A Delsarte–Yudin test of the harmonic frame {0, 1, 2, 4, 7} modulo 11 as a ground state of −ln r on ℂP⁴

N = 11 pure states of a system with 5 levels act as classical particles. Unit vectors x and y have the distance r = √(1 − |⟨x,y⟩|²). The energy E sums −ln r over all 55 pairs, and E₀ is its minimum. The candidate is the states with amplitudes ω^(ja)/√5, where ω = exp(2πi/11), a runs over 0, 1, 2, 4, 7, and j = 0, …, 10.

Bounds are rounded outwards (lower ones down, upper ones up).

Among the a, the differences 1, 2, …, 5 modulo 11 occur 2, 2, 2, 2, 2 times. So |Σ ω^(ja)|² = 3, 3, 3, 3, 3 for j = 1, …, 5, and dividing by 25 gives the squared overlaps.

With t = |⟨x,y⟩|², a pair has f(t) = −½ ln(1 − t). The zonal polynomials of ℂP⁴ are P₁ = (5t − 1)/4, P₂ = (21t² − 12t + 1)/10, P₃ = (84t³ − 84t² + 21t − 1)/20, … Decimals are calculated from unrounded values, and then rounded.
t | partners n | f | P₁ | P₂ | P₃
3/25 | 10 | 0.063916686 | −1/10 | −43/3125 | 3559/156250
So E/N = ½ Σ n f = 0.31958343. The candidate's structure factors S_k = 1 + Σ n P_k are S₁ = 0, S₂ = 539/625, S₃ = 19184/15625, so it's a 1-design. Any configuration's S_k are sums of squares, and for h = Σ c_k P_k,
2E/N = 11c₀ − h(1) + Σ n (f − h) + Σ_(k≥1) c_k S_k.
A bound needs h ≤ f and c₁, c₂, … ≥ 0.

Equality needs h to touch f at the candidate's value of t, tangentially. That takes degree 1, which the design's strength covers. At t = 3/25, f = 0.063916686 and f′ = 0.56818182, so the tangent is h = 0.10937123 + 0.45454545 P₁. The slack f − h = (t − 3/25)² f⁽²⁾(ξ)/2 is nonnegative, like every derivative of f.

Hence E₀/N ≥ (11c₀ − h(1))/2 ≈ (11 × 0.10937123 − 0.5639167)/2. Both slack sums vanish exactly on the candidate, so it is a ground state, and 0.319583 ≤ E₀/N ≤ 0.319584. Newton's products have no negative coefficient on P₁, P₂, …, so the proof works for every f with nonnegative derivatives: the candidate is universally optimal in Cohn and Kumar's sense.